Lower bounds from spin-reflection positivity for a C₁₁H₁₁ radical with one square in the Pariser–Parr–Pople model

The molecule is C₁₁H₁₁, with the SMILES [CH2]C(=C)C(=C)C1=CC(C=C)=C1. Its 11 carbons, numbered in that order, have one π orbital each, and the 11 bonds are 1–2–3, 4–5, 6–7–8–9–10, 2–4, 4–6, 6–11 and 8–11. The Hamiltonian is H = −t Σ hᵢⱼ + U Σ nᵢ↑nᵢ↓ + Σ Vᵢⱼ(nᵢ − 1)(nⱼ − 1), where hᵢⱼ = Σσ (c†ᵢσ cⱼσ + h.c.) hops along a bond. Here t = 2.4 eV and U = 11.26 eV. The geometry is idealized as flat, with bonds of 1.4 Å, regular rings, radial bonds from the rings and 120° angles in the chains; 1–2–4–5, 2–4–6–7 and 11–8–9–10 are trans. The last sum has each pair of atoms once. At r Å apart, Vᵢⱼ is Ohno's form U/√(1 + (Ur/14.4)²) rounded to 0.01 eV, which at the shortest distances gives 7.59 eV at 1.40 Å, 6.11 eV at 1.98 Å and 5.25 eV at 2.425 Å.

E(M) is the lowest energy of this finite lattice model with 11 π electrons and Sᶻ = M, that is, with total spin at least M. We certify these energies and the spin gap.

Bounds are rounded outwards (lower ones down, upper ones up), unless marked ≈. Differences and percentages come from the printed numbers.

Atoms 1, 3, 4, 7, 9 and 11 form one sublattice, against five in the other, and we start from half the difference, M = 1/2. Exchange particles and holes for the down spins, with a sign on one sublattice. A state becomes a 462×462 matrix W, indexed by the occupations a of six up electrons and b of six down holes. H acts as L(W) = TW + WT + D∘W, where T is the spinless hopping, ∘ multiplies entries, and D(a, b) = ½Σᵢⱼ Vᵢⱼ(aᵢ − bᵢ)(aⱼ − bⱼ) with Vᵢᵢ = 11.26 eV. Moving one electron from atom 1 to 2 costs D = 11.26 − 7.59 = 3.67 eV. The matrix V has no eigenvalue below 1.70 eV, so the cross term −a·Vb is minus a Gram matrix.

Replacing a Hermitian W by |W| can't raise that term and changes no other, so some lowest state has W₀ ⪰ 0 (Lieb). If W ≻ 0 and L(W) ⪰ eW, then E(1/2) tr(W₀W) = tr(W₀L(W)) ≥ e tr(W₀W). This matrix form of Barta's bound needs only 462×462 factorizations for 213,444 amplitudes. The Hückel levels are ±5.660, ±4.435, ±2.878, ±1.837 and 0 (three times) eV. W = 1 has L(W) = 2T, so the lowest six give e ≈ 2×(−14.810) = −29.620 eV. The best determinant found gives −20.15661 eV and a converged Lanczos vector −21.29100 eV. Errors below are measured from the latter, as shares of the correlation energy between the two, 1.13439 eV.

The matrix exp(−βT) is a projected spin-density-wave state, and multiplying its entries by exp(−gD), a Jastrow factor, keeps it positive (β and g are in 1/eV). With tr W² = 1 and δ = 10⁻⁷ added to the diagonal, the largest e and the Rayleigh quotient bracket E(1/2) (a dash is below −100):

β | g = 0 | g = 0.02 | g = 0.05 | g = 0.07 | g = 0.1
0.3 | [−33, −19.6] | [−23.9, −19.4] | [−22.9, −18.9] | [−23.2, −18.4] | [−23.7, −17.6]
0.5 | [–, −20.31] | [−68, −20.58] | [−24.7, −20.69] | [−22.17, −20.59] | [−22.8, −20.2]
0.7 | [–, −20.0] | [–, −20.50] | [−36, −20.92] | [−24.5, −21.01] | [−22.9, −20.88]
1.5 | [–, −19.2] | [–, −19.9] | [−61, −20.65] | [−44, −20.92] | [−34, −21.05]
3 | [–, −18.9] | [–, −19.7] | [−79, −20.52] | [−64, −20.82] | [−51, −21.00]
10 | [–, −18.9] | [–, −19.7] | [–, −20.51] | [–, −20.82] | [–, −20.99]

The best lower bound here, at β = 0.5 and g = 0.07, errs by 77%, and the best upper bound, at β = 1.5 and g = 0.1, by 21%. The latter state's own lower bound is worse than that of W = 1. Lanczos vectors grown from W = 1 needn't be positive, so δ is tuned for their lower bounds.

steps | least eigenvalue of W | δ | E(1/2) ≥ | error | E(1/2) ≤ | error
4 | −0.03 | 0.1 | −24.91 | 319% | −18.144 | 277%
8 | −0.008 | 0.03 | −22.74 | 128% | −20.983 | 27%
12 | −0.002 | 0.03 | −23.52 | 196% | −21.220 | 6.3%
16 | −8×10⁻⁴ | 0.01 | −23.08 | 158% | −21.240 | 4.5%
24 | −0.002 | 0.01 | −23.78 | 219% | −21.2855 | 0.48%
32 | −2×10⁻⁴ | 0.001 | −22.76 | 129% | −21.29071 | 0.026%
48 | −3×10⁻⁵ | 3×10⁻⁴ | −21.62 | 29% | −21.29098 | 0.0018%

After 134 Lanczos steps, W's eigenvalues begin 0.698, 0.591, 0.152, 0.146 and 0.131, and one of the 462 is below 10⁻⁷. With δ = 10⁻⁹ it proves −21.29101 ≤ E(1/2) ≤ −21.29100 eV, in 4.5 s. Other sectors go the same way.

M | size of W | free electrons | E(M) ≥ | E(M) ≤ | E(M) − E(M − 1)
1/2 | 462 | −29.620 | −21.2911 | −21.2910 | –
3/2 | 330 | −29.620 | −20.9851 | −20.9850 | [0.3059, 0.3061]
5/2 | 165 | −25.946 | −18.3688 | −18.3687 | [2.6162, 2.6164]
7/2 | 55 | −20.190 | −14.3139 | −14.3138 | [4.0548, 4.0550]
9/2 | 11 | −11.320 | −7.8918 | −7.8917 | [6.4220, 6.4222]
11/2 | 1 | 0.000 | 0.0000 | 0.0000 | [7.8917, 7.8918]

So the ground state is a doublet, and the lowest state of higher spin is 0.3059 to 0.3061 eV above it, against 0.000 eV for free electrons.